The transverse-field Ising model on a 2×5 grid, at Γ = 1.5

With Pauli matrices on 10 sites, H = C − Γ Σ Xᵢ and C = Σ J ZᵢZⱼ over 13 bonds:
J = 1 on 1–2, 1–6, 2–3, 2–7, 3–4, 3–8, 4–5, 4–9, 5–10, 6–7, 7–8, 8–9, 9–10
Bound the lowest energy E₀.

Bounds are rounded outwards (lower ones down, upper ones up), and the values g(b) are rounded down before they are summed. Errors come from the printed bounds.

C is least, −13, in 2 configurations, such as {1,3,5,7,9} down. So −13 − 10×1.5 = −28 ≤ E₀ ≤ −15, the energy with every X = 1. Give each site half of its bonds' energy, of size at most ½Σ|J|. Xᵢ anticommutes with that, so E₀ ≥ −4×√(1.5² + 1²) − 6×√(1.5² + 1.5²) ≥ −19.940.

No off-diagonal element is positive, so E₀ ≥ min Hψ/ψ over configurations, for any ψ > 0 (Barta). Take ψ = r^(C/2) with r = 0.742. If flipping site i raises C by 2bᵢ, then Hψ/ψ = Σ g(bᵢ) with g(b) = −b/2 − 1.5×0.742ᵇ, which is at least −2.113 at b = 3, −1.826 at 2, −1.613 at 1, −1.5 at 0, −1.522 at −1, −1.725 at −2, −2.172 at −3. The worst configuration at each value of C:
C | configurations | down spins of the worst | Hψ/ψ
−13 | 2 | {1,3,5,7,9} | 6g(3) + 4g(2) ≥ −19.982
−9 | 16 | {2,4,6,8} | 5g(3) + 2g(2) + g(1) + g(0) + g(−2) ≥ −19.055
−7 | 32 | {1,3,5,7} | 3g(3) + 3g(2) + 2g(1) + g(0) + g(−3) ≥ −18.715
−5 | 68 | {2,4,8} | 4g(3) + 2g(1) + 2g(0) + 2g(−2) ≥ −18.128
−3 | 170 | {1,3,7} | 3g(3) + 2g(2) + g(1) + g(−1) + 2g(−2) + g(−3) ≥ −18.748
−1 | 224 | {2,5,6} | g(3) + 3g(2) + g(1) + g(0) + 2g(−1) + 2g(−3) ≥ −18.092
1 | 224 | {3,7} | 2g(3) + 2g(1) + g(0) + g(−1) + 3g(−2) + g(−3) ≥ −17.821
3 | 170 | {2,6} | g(3) + 2g(2) + g(1) + g(−1) + 2g(−2) + 3g(−3) ≥ −18.866
5 | 68 | {1,5} | 2g(2) + 2g(0) + 2g(−1) + 4g(−3) ≥ −18.384
7 | 32 | {2} | g(3) + g(0) + 2g(−1) + 3g(−2) + 3g(−3) ≥ −18.348
9 | 16 | {1} | g(2) + g(0) + g(−1) + 2g(−2) + 5g(−3) ≥ −19.158
13 | 2 | {} | 4g(−2) + 6g(−3) ≥ −19.932
So Barta's bound is E₀ ≥ −19.982.

The eigenvector certifies −17.87460 ≤ E₀ ≤ −17.87459. It has mean X ≈ 0.71, and weight ≈ 0.25 on the 2 minima of C. Optimized Barta and Rayleigh bounds, with sizes counted after symmetry, and errors from that upper end relative to the 2.87459 that it gains below −15:
  log ψ ∝ C (1 parameter): −19.972 (73%) and −17.590 (9.9%)
  a weight per bond (5 parameters): −19.854 (69%) and −17.598 (9.6%)
  + ZᵢZⱼ at distance 2 (9 parameters): −18.514 (22%) and −17.812 (2.2%)
  + all ZᵢZⱼ (15 parameters): −18.284 (14%) and −17.850 (0.86%)
  + any function of each bᵢ (17 parameters): −18.133 (9.0%) and −17.860 (0.51%)
Minimizing ⟨H⟩ subject only to ⟨O†O⟩ ≥ 0 needs no enumeration. It gives −18.256 (13%; 48 moments) with O spanned by 1 and single Paulis, −18.256 (13%; 92 moments) with bond ZZ too and −17.930 (1.9%; 511 moments, 0.2 s) with all bond strings.

The two simple lower bounds at other fields, each retuned:
Γ | anticommutation ≥ | r | Barta ≥ | E₀ ≤
0.25 | −13.25 | 0.42 | −13.29 | −13.12
1 | −16.48 | 0.665 | −16.54 | −15.05
3 | −32.78 | 0.851 | −32.79 | −31.15
10 | −100.88 | 0.9514 | −100.88 | −100.32